Bazley against Temple for masses 2, 1 and 200 and charges −1, −1 and 10

In the 3D continuum (ħ = 1), three particles with masses 2, 1 and 200 and charges −1, −1 and 10 have
H = p₁²/4 + p₂²/2 + p₃²/400 + 1/r₁₂ − 10/r₁₃ − 10/r₂₃.
E is the bottom of the spectrum at zero total momentum.

Final and intermediate bounds are rounded outwards (lower ones down, upper ones up), with the masses around a fixed centre rounded up. Gaps come from the printed bounds.

1. Bazley's projection. Since p₃² = (p₁ + p₂)² = p₁²/2 − p₂² + 2((1/2)p₁ + p₂)², the kinetic energy is at least that of masses 2.00 and 1.01 around a fixed centre. Without 1/r₁₂ the ground state is exp(−20r₁₃ − 10.1r₂₃), at −100 − 101/2 = −301/2, and the next level is 303/8 higher. That alone gives E ≥ −150.5. The bare ground state has ⟨r₁₂⟩ = 3/40 + 3/20.2 − (3·20² + 7·20·10.1 + 3·10.1²)/(2·30.1³) ≤ 0.1700, so by Cauchy–Schwarz 1/r₁₂ is at least 1/0.1700 times its projector. That lifts this one state and leaves the next level where it is.
E ≥ −301/2 + min(1/0.1700, 303/8) = −4917/34 ≥ −144.618. It also shows that H's second level is at least −112.625.

2. Unscreened exponents. For ψ = exp(−19.8r₁₃ − 9.95r₂₃),
Hψ/ψ = −148.73885625 − 0.001/r₁₃ − 0.00025/r₂₃ + 1/r₁₂ − 0.98505·cos θ, with θ the angle at 3.
1/r₁₃ has mean and standard deviation 19.8, and 1/r₂₃ has 9.95; cos θ has mean 0 and variance 1/3. These are independent. Particle 2's cloud has the potential 1/r − (9.95 + 1/r)e^(−19.9r), and ⟨1/r₁₂²⟩ = ∫k dk/((1 + k²/1568.16)(1 + k²/396.01))².
⟨1/r₁₂⟩ = 19.8·9.95·(19.8² + 3·19.8·9.95 + 9.95²)/29.75³ ≈ 8.096246
⟨1/r₁₂²⟩ = 2·197.01²·491.0425/293.0375² − 8·197.01⁴·ln(19.8/9.95)/293.0375³ ≈ 114.3366, so Var(1/r₁₂) ≈ 48.787
⟨1/(r₁₂r₁₃)⟩ = 19.8²·9.95·39.7/29.75² ≈ 174.9726, so their covariance is about 14.667
⟨1/(r₁₂r₂₃)⟩ = 9.95²·19.8·49.55/29.75² ≈ 109.7441, so their covariance is about 29.186
⟨cos θ/r₁₂⟩ = 197.01²/29.75³ ≈ 1.4741
H's mean is −148.73885625 − 0.001·19.8 − 0.00025·9.95 + 8.096246, between −140.665 and −140.664, so E ≤ −140.664. Its variance, about (0.001·19.8)² + (0.00025·9.95)² + 0.98505²/3 + 48.787 − 0.002·14.667 − 0.0005·29.186 − 1.9701·1.4741, is at most 46.17.
Temple's inequality, mean − variance/(second level − mean), gives E ≥ −140.665 − 46.17/(140.664 − 112.625) ≥ −142.312.

3. Screened exponents. For ψ = exp(−19.6r₁₃ − 9.3r₂₃),
Hψ/ψ = −140.461625 − 0.102/r₁₃ − 0.6535/r₂₃ + 1/r₁₂ − 0.9114·cos θ.
1/r₁₃ has mean and standard deviation 19.6, and 1/r₂₃ has 9.3.
⟨1/r₁₂⟩ = 19.6·9.3·(19.6² + 3·19.6·9.3 + 9.3²)/28.9³ ≈ 7.683793
⟨1/r₁₂²⟩ = 2·182.28²·470.65/297.67² − 8·182.28⁴·ln(19.6/9.3)/297.67³ ≈ 103.3382, so Var(1/r₁₂) ≈ 44.298
⟨1/(r₁₂r₁₃)⟩ = 19.6²·9.3·38.2/28.9² ≈ 163.4040, so their covariance is about 12.802
⟨1/(r₁₂r₂₃)⟩ = 9.3²·19.6·48.5/28.9² ≈ 98.43919, so their covariance is about 26.980
⟨cos θ/r₁₂⟩ = 182.28²/28.9³ ≈ 1.3765
H's mean is −140.461625 − 0.102·19.6 − 0.6535·9.3 + 7.683793, between −140.855 and −140.854, so E ≤ −140.854. Its variance, about (0.102·19.6)² + (0.6535·9.3)² + 0.9114²/3 + 44.298 − 0.204·12.802 − 1.307·26.980 − 1.8228·1.3765, is at most 45.13.
Temple's inequality gives E ≥ −140.855 − 45.13/(140.854 − 112.625) ≥ −142.454.

4. Retuned exponents, aimed at Temple's bound. For ψ = exp(−19.7r₁₃ − 9.7r₂₃),
Hψ/ψ = −145.27295 − 0.0515/r₁₃ − 0.2515/r₂₃ + 1/r₁₂ − 0.95545·cos θ.
1/r₁₃ has mean and standard deviation 19.7, and 1/r₂₃ has 9.7.
⟨1/r₁₂⟩ = 19.7·9.7·(19.7² + 3·19.7·9.7 + 9.7²)/29.4³ ≈ 7.93658
⟨1/r₁₂²⟩ = 2·191.09²·482.18/294² − 8·191.09⁴·ln(19.7/9.7)/294³ ≈ 110.003, so Var(1/r₁₂) ≈ 47.014
⟨1/(r₁₂r₁₃)⟩ = 19.7²·9.7·39.1/29.4² ≈ 170.289, so their covariance is about 13.938
⟨1/(r₁₂r₂₃)⟩ = 9.7²·19.7·49.1/29.4² ≈ 105.292, so their covariance is about 28.307
⟨cos θ/r₁₂⟩ = 191.09²/29.4³ ≈ 1.4369
H's mean is −145.27295 − 0.0515·19.7 − 0.2515·9.7 + 7.93658, between −140.791 and −140.790, so E ≤ −140.790. Its variance, about (0.0515·19.7)² + (0.2515·9.7)² + 0.95545²/3 + 47.014 − 0.103·13.938 − 0.503·28.307 − 1.9109·1.4369, is at most 35.88.
Temple's inequality gives E ≥ −140.791 − 35.88/(140.790 − 112.625) ≥ −142.065.

Result: −142.065 ≤ E ≤ −140.854. Relative to the trial state's total binding, 140.854, the gaps are 6.8% (no repulsion), 2.7% (Bazley), 1.0% (Temple, unscreened exponents), 1.1% (Temple, screened exponents) and 0.86% (Temple, retuned exponents). A large basis gives −140.903 (uncertified), 1.162 above the lower bound and 0.049 below the upper. By Eckart's inequality, the ground state's weight in exp(−19.6r₁₃ − 9.3r₂₃) is at least (140.854 − 112.625)/(142.065 − 112.625) ≥ 0.958.

Second case. Three particles with masses 2, 1 and 200 and charges −1/2, −1 and 10 have
H = p₁²/4 + p₂²/2 + p₃²/400 + 1/(2r₁₂) − 5/r₁₃ − 10/r₂₃.

1. Bazley's projection. Dropping p₃²/400 leaves the masses 2 and 1 around a fixed centre. Without 1/(2r₁₂) the ground state is exp(−10r₁₃ − 10r₂₃), at −25 − 50 = −75, and the next level is 75/4 higher. That alone gives E ≥ −75. The bare ground state has ⟨r₁₂⟩ = 35/(16·10) = 7/32, so by Cauchy–Schwarz 1/(2r₁₂) is at least (1/2)/(7/32) times its projector.
E ≥ −75 + min((1/2)/(7/32), 75/4) = −509/7 ≥ −72.715. It also shows that H's second level is at least −56.25.

2. Unscreened exponents. For ψ = exp(−9.9r₁₃ − 9.95r₂₃),
Hψ/ψ = −74.49628125 − 0.0005/r₁₃ − 0.00025/r₂₃ + 1/(2r₁₂) − 0.492525·cos θ, with θ the angle at 3.
1/r₁₃ has mean and standard deviation 9.9, and 1/r₂₃ has 9.95; cos θ has mean 0 and variance 1/3. These are independent. Particle 2's cloud has the potential 1/r − (9.95 + 1/r)e^(−19.9r), and ⟨1/r₁₂²⟩ = ∫k dk/((1 + k²/392.04)(1 + k²/396.01))².
⟨1/r₁₂⟩ = 9.9·9.95·(9.9² + 3·9.9·9.95 + 9.95²)/19.85³ ≈ 6.20308
⟨1/r₁₂²⟩ = 2·98.505²·197.0125/0.9925² − 8·98.505⁴·ln(9.95/9.9)/0.9925³ ≈ 65.6695, so Var(1/r₁₂) ≈ 27.191
⟨1/(r₁₂r₁₃)⟩ = 9.9²·9.95·29.8/19.85² ≈ 73.7545, so their covariance is about 12.344
⟨1/(r₁₂r₂₃)⟩ = 9.95²·9.9·29.75/19.85² ≈ 74.0027, so their covariance is about 12.282
⟨cos θ/r₁₂⟩ = 98.505²/19.85³ ≈ 1.2406
H's mean is −74.49628125 − 0.0005·9.9 − 0.00025·9.95 + (1/2)·6.20308, between −71.403 and −71.402, so E ≤ −71.402. Its variance, about (0.0005·9.9)² + (0.00025·9.95)² + 0.492525²/3 + (1/4)·27.191 − 0.0005·12.344 − 0.00025·12.282 − 0.492525·1.2406, is at most 6.259.
Temple's inequality, mean − variance/(second level − mean), gives E ≥ −71.403 − 6.259/(71.402 − 56.25) ≥ −71.817.

3. Screened exponents. For ψ = exp(−9.6r₁₃ − 9.8r₂₃),
Hψ/ψ = −71.5305 − 0.152/r₁₃ − 0.151/r₂₃ + 1/(2r₁₂) − 0.4704·cos θ.
1/r₁₃ has mean and standard deviation 9.6, and 1/r₂₃ has 9.8.
⟨1/r₁₂⟩ = 9.6·9.8·(9.6² + 3·9.6·9.8 + 9.8²)/19.4³ ≈ 6.061727
⟨1/r₁₂²⟩ = 2·94.08²·188.2/3.88² − 8·94.08⁴·ln(9.8/9.6)/3.88³ ≈ 62.71200, so Var(1/r₁₂) ≈ 25.967
⟨1/(r₁₂r₁₃)⟩ = 9.6²·9.8·29.2/19.4² ≈ 70.07255, so their covariance is about 11.880
⟨1/(r₁₂r₂₃)⟩ = 9.8²·9.6·29/19.4² ≈ 71.04245, so their covariance is about 11.638
⟨cos θ/r₁₂⟩ = 94.08²/19.4³ ≈ 1.2122
H's mean is −71.5305 − 0.152·9.6 − 0.151·9.8 + (1/2)·6.061727, between −71.439 and −71.438, so E ≤ −71.438. Its variance, about (0.152·9.6)² + (0.151·9.8)² + 0.4704²/3 + (1/4)·25.967 − 0.152·11.880 − 0.151·11.638 − 0.4704·1.2122, is at most 6.752.
Temple's inequality gives E ≥ −71.439 − 6.752/(71.438 − 56.25) ≥ −71.884.

4. Retuned exponents, aimed at Temple's bound. For ψ = exp(−9.8r₁₃ − 9.9r₂₃),
Hψ/ψ = −73.500125 − 0.051/r₁₃ − 0.0505/r₂₃ + 1/(2r₁₂) − 0.4851·cos θ.
1/r₁₃ has mean and standard deviation 9.8, and 1/r₂₃ has 9.9.
⟨1/r₁₂⟩ = 9.8·9.9·(9.8² + 3·9.8·9.9 + 9.9²)/19.7³ ≈ 6.15606
⟨1/r₁₂²⟩ = 2·97.02²·194.05/1.97² − 8·97.02⁴·ln(9.9/9.8)/1.97³ ≈ 64.6780, so Var(1/r₁₂) ≈ 26.781
⟨1/(r₁₂r₁₃)⟩ = 9.8²·9.9·29.6/19.7² ≈ 72.5181, so their covariance is about 12.189
⟨1/(r₁₂r₂₃)⟩ = 9.9²·9.8·29.5/19.7² ≈ 73.0106, so their covariance is about 12.066
⟨cos θ/r₁₂⟩ = 97.02²/19.7³ ≈ 1.2312
H's mean is −73.500125 − 0.051·9.8 − 0.0505·9.9 + (1/2)·6.15606, between −71.422 and −71.421, so E ≤ −71.421. Its variance, about (0.051·9.8)² + (0.0505·9.9)² + 0.4851²/3 + (1/4)·26.781 − 0.051·12.189 − 0.0505·12.066 − 0.4851·1.2312, is at most 5.446.
Temple's inequality gives E ≥ −71.422 − 5.446/(71.421 − 56.25) ≥ −71.781.

Result: −71.781 ≤ E ≤ −71.438. Relative to the trial state's total binding, 71.438, the gaps are 5.0% (no repulsion), 1.8% (Bazley), 0.53% (Temple, unscreened exponents), 0.62% (Temple, screened exponents) and 0.48% (Temple, retuned exponents). A large basis gives −71.456 (uncertified). By Eckart's inequality, the ground state's weight in exp(−9.6r₁₃ − 9.8r₂₃) is at least (71.438 − 56.25)/(71.781 − 56.25) ≥ 0.977.